An SU(N) antiferromagnet on a graph of seven sites and 14 bonds

Each site has one of N colours A, B, …, and Pᵢⱼ swaps two sites. Enclose the lowest eigenvalue E₀ of
  (a) H = P₁₂ + P₁₃ + P₂₄ + 3P₂₅ + P₂₆ + P₃₅ + 3P₃₆ + P₃₇ + 3P₄₅ + 3P₄₆ + P₄₇ + 2P₅₆ + 3P₅₇ + 3P₆₇, with N = 3
  (b) H = P₁₂ + P₁₃ + P₂₄ + P₂₅ + P₂₆ + P₃₅ + P₃₆ + P₃₇ + P₄₅ + P₄₆ + P₄₇ + P₅₆ + P₅₇ + P₆₇, with N = 4
  (c) H = 4P₁₂ + 4P₁₃ + P₂₄ + P₂₅ + P₂₆ + P₃₅ + P₃₆ + P₃₇ + 4P₄₅ + 4P₄₆ + 2P₄₇ + P₅₆ + 4P₅₇ + 4P₆₇, with N = 4

Bounds are rounded outwards (lower ones down, upper ones up). Percentages come from the rounded numbers as printed.

(a) Each swap is ±1, so E₀ ≥ −27. A group of sites is classified by Young diagrams of at most N rows, written by their row lengths. The sum of the swaps of a new site with the group equals the content of the new box, its column minus its row (Jucys and Murphy). Too few colours forbid the lowest contents. All the swaps within a group add up to the sum of its contents. The swaps of two new sites with a group add up to their two contents minus their own swap, which must be 1 if their boxes share a row and −1 if they share a column. Split H into the left sides of
  (1/2)(P₁₂ + P₂₄ + P₂₅) ≥ −1: site 2's box has content at least 1 − N = −2
  (1/2)(P₁₂ + P₂₅ + P₂₆ + P₁₃ + P₃₅ + P₃₆) ≥ −3/2: adding 2 and 3 to {1, 5, 6} gives at least 1 + 2 − 1 from (1, 1, 1), 0 − 2 − 1 from (2, 1), −1 + 0 − 1 from (3)
  (1/2)(P₁₃ + P₃₆ + P₃₇) ≥ −1: site 3's box has content at least −2
  (3/2)(P₂₅ + P₄₅ + P₅₇) ≥ −3: site 5's box has content at least −2
  (3/2)(P₃₆ + P₄₆ + P₆₇) ≥ −3: site 6's box has content at least −2
  (1/2)(P₂₄ + P₂₅ + P₂₆ + P₄₅ + P₄₆ + P₅₆) ≥ −1: the narrowest diagram has contents 0, −1, −2, 1
  (1/2)(P₃₅ + P₃₆ + P₃₇ + P₅₆ + P₅₇ + P₆₇) ≥ −1: the narrowest diagram has contents 0, −1, −2, 1
  P₄₅ + P₄₆ + P₄₇ + P₅₆ + P₅₇ + P₆₇ ≥ −2: the narrowest diagram has contents 0, −1, −2, 1
The shared terms add up: 1/2 + 1/2 = 1 for P₁₂, P₂₄, P₂₆, P₁₃, P₃₅, P₃₇; 1/2 + 1/2 + 3/2 + 1/2 = 3 for P₂₅, P₃₆; 3/2 + 1/2 + 1 = 3 for P₄₅, P₅₇, P₄₆, P₆₇; 1/2 + 1/2 + 1 = 2 for P₅₆. So E₀ ≥ −27/2 = −13.5.

For an upper bound, take the antisymmetric states of colours A on site 1; ABC on sites 2, 4 and 5; ABC on sites 3, 6 and 7. A swap is −1 within a group, and between groups its mean is the chance that the two colours agree. So ⟨H⟩ = 1/3 + 1/3 − 1 + 3·(−1) + 1/3 + 1/3 + 3·(−1) − 1 + 3·(−1) + 3·(1/3) + 1/3 + 2·(1/3) + 3·(1/3) + 3·(−1) = −29/3 ≤ −9.6666.

Hence −13.5 ≤ E₀ ≤ −9.6666, a gap of 21% of the trial energy's depth below the spectrum's mean (at 9). Numerically (uncertified) E₀ ≈ −10.7115, so the lower bound has 73% of the slack.

(b) Each swap is ±1, so E₀ ≥ −14. Split H into the left sides of
  (1/2)(P₁₃ + P₃₅ + P₃₆ + P₃₇) ≥ −3/2: site 3's box has content at least −3
  (1/2)(P₂₄ + P₄₅ + P₄₇ + P₂₆ + P₅₆ + P₆₇) ≥ −2: adding 4 and 6 to {2, 5, 7} gives at least 1 − 3 − 1 from (1, 1, 1), −2 − 3 + 1 from (2, 1), −1 + 0 − 1 from (3)
  (1/2)(P₂₄ + P₄₆ + P₄₇ + P₂₅ + P₅₆ + P₅₇) ≥ −2: adding 4 and 5 to {2, 6, 7} gives at least 1 − 3 − 1 from (1, 1, 1), −2 − 3 + 1 from (2, 1), −1 + 0 − 1 from (3)
  (1/2)(P₂₅ + P₃₅ + P₄₅ + P₅₇ + P₂₆ + P₃₆ + P₄₆ + P₆₇) ≥ −2: adding 5 and 6 to {2, 3, 4, 7} gives at least 1 + 2 − 1 from (1, 1, 1, 1), 0 − 3 − 1 from (2, 1, 1), −2 − 1 − 1 from (2, 2), −2 − 3 + 1 from (3, 1), −1 + 0 − 1 from (4)
  P₁₂ + (1/2)P₁₃ + (1/2)P₃₇ ≥ −2
Here 1/2 + 1/2 = 1 for P₁₃, P₃₇, P₃₅, P₃₆, P₂₄, P₄₅, P₄₇, P₂₆, P₅₆, P₆₇, P₄₆, P₂₅, P₅₇. So E₀ ≥ −19/2 = −9.5.

For an upper bound, take the antisymmetric states of colours ABC on sites 1, 2 and 3; ABCD on sites 4, 5, 6 and 7. So ⟨H⟩ = −1 − 1 + 1/4 + 1/4 + 1/4 + 1/4 + 1/4 + 1/4 − 1 − 1 − 1 − 1 − 1 − 1 = −13/2 = −6.5.

Hence −9.5 ≤ E₀ ≤ −6.5, a gap of 30% of the trial energy's depth below the spectrum's mean (at 7/2).

(c) Each swap is ±1, so E₀ ≥ −33. Split H into the left sides of
  (9/4)(P₄₅ + P₄₆ + P₅₇ + P₆₇) ≥ −9: adding 4 and 7 to {5, 6} gives at least −2 − 3 + 1 from (1, 1), −1 + 0 − 1 from (2)
  (1/4)(P₂₄ + P₄₅ + P₄₇ + P₂₆ + P₅₆ + P₆₇) ≥ −1: adding 4 and 6 to {2, 5, 7} gives at least 1 − 3 − 1 from (1, 1, 1), −2 − 3 + 1 from (2, 1), −1 + 0 − 1 from (3)
  (1/4)(P₂₄ + P₄₆ + P₄₇ + P₂₅ + P₅₆ + P₅₇) ≥ −1: adding 4 and 5 to {2, 6, 7} gives at least 1 − 3 − 1 from (1, 1, 1), −2 − 3 + 1 from (2, 1), −1 + 0 − 1 from (3)
  (1/2)(P₂₄ + P₄₅ + P₄₆ + P₄₇) ≥ −3/2: site 4's box has content at least −3
  (1/4)(P₃₅ + P₄₅ + P₅₆ + P₃₇ + P₄₇ + P₆₇) ≥ −1: adding 5 and 7 to {3, 4, 6} gives at least 1 − 3 − 1 from (1, 1, 1), −2 − 3 + 1 from (2, 1), −1 + 0 − 1 from (3)
  (3/4)(P₂₅ + P₃₅ + P₄₅ + P₅₇ + P₂₆ + P₃₆ + P₄₆ + P₆₇) ≥ −3: adding 5 and 6 to {2, 3, 4, 7} gives at least 1 + 2 − 1 from (1, 1, 1, 1), 0 − 3 − 1 from (2, 1, 1), −2 − 1 − 1 from (2, 2), −2 − 3 + 1 from (3, 1), −1 + 0 − 1 from (4)
  (1/4)(P₃₆ + P₄₆ + P₅₆ + P₃₇ + P₄₇ + P₅₇) ≥ −1: adding 6 and 7 to {3, 4, 5} gives at least 1 − 3 − 1 from (1, 1, 1), −2 − 3 + 1 from (2, 1), −1 + 0 − 1 from (3)
  (1/2)(P₃₇ + P₄₇ + P₅₇ + P₆₇) ≥ −3/2: site 7's box has content at least −3
  4P₁₂ + 4P₁₃ ≥ −8
Here 9/4 + 1/4 + 1/2 + 1/4 + 3/4 = 4 for P₄₅; 9/4 + 1/4 + 1/2 + 3/4 + 1/4 = 4 for P₄₆; 9/4 + 1/4 + 3/4 + 1/4 + 1/2 = 4 for P₅₇; 9/4 + 1/4 + 1/4 + 3/4 + 1/2 = 4 for P₆₇; 1/4 + 1/4 + 1/2 = 1 for P₂₄, P₃₇; 1/4 + 1/4 + 1/2 + 1/4 + 1/4 + 1/2 = 2 for P₄₇; 1/4 + 3/4 = 1 for P₂₆, P₂₅, P₃₅; 1/4 + 1/4 + 1/4 + 1/4 = 1 for P₅₆; 3/4 + 1/4 = 1 for P₃₆. So E₀ ≥ −27.

For an upper bound, take the antisymmetric states of colours ABC on sites 1, 2 and 3; ABCD on sites 4, 5, 6 and 7. So ⟨H⟩ = 4·(−1) + 4·(−1) + 1/4 + 1/4 + 1/4 + 1/4 + 1/4 + 1/4 + 4·(−1) + 4·(−1) + 2·(−1) − 1 + 4·(−1) + 4·(−1) = −51/2 = −25.5.

Hence −27 ≤ E₀ ≤ −25.5, a gap of 4.4% of the trial energy's depth below the spectrum's mean (at 33/4).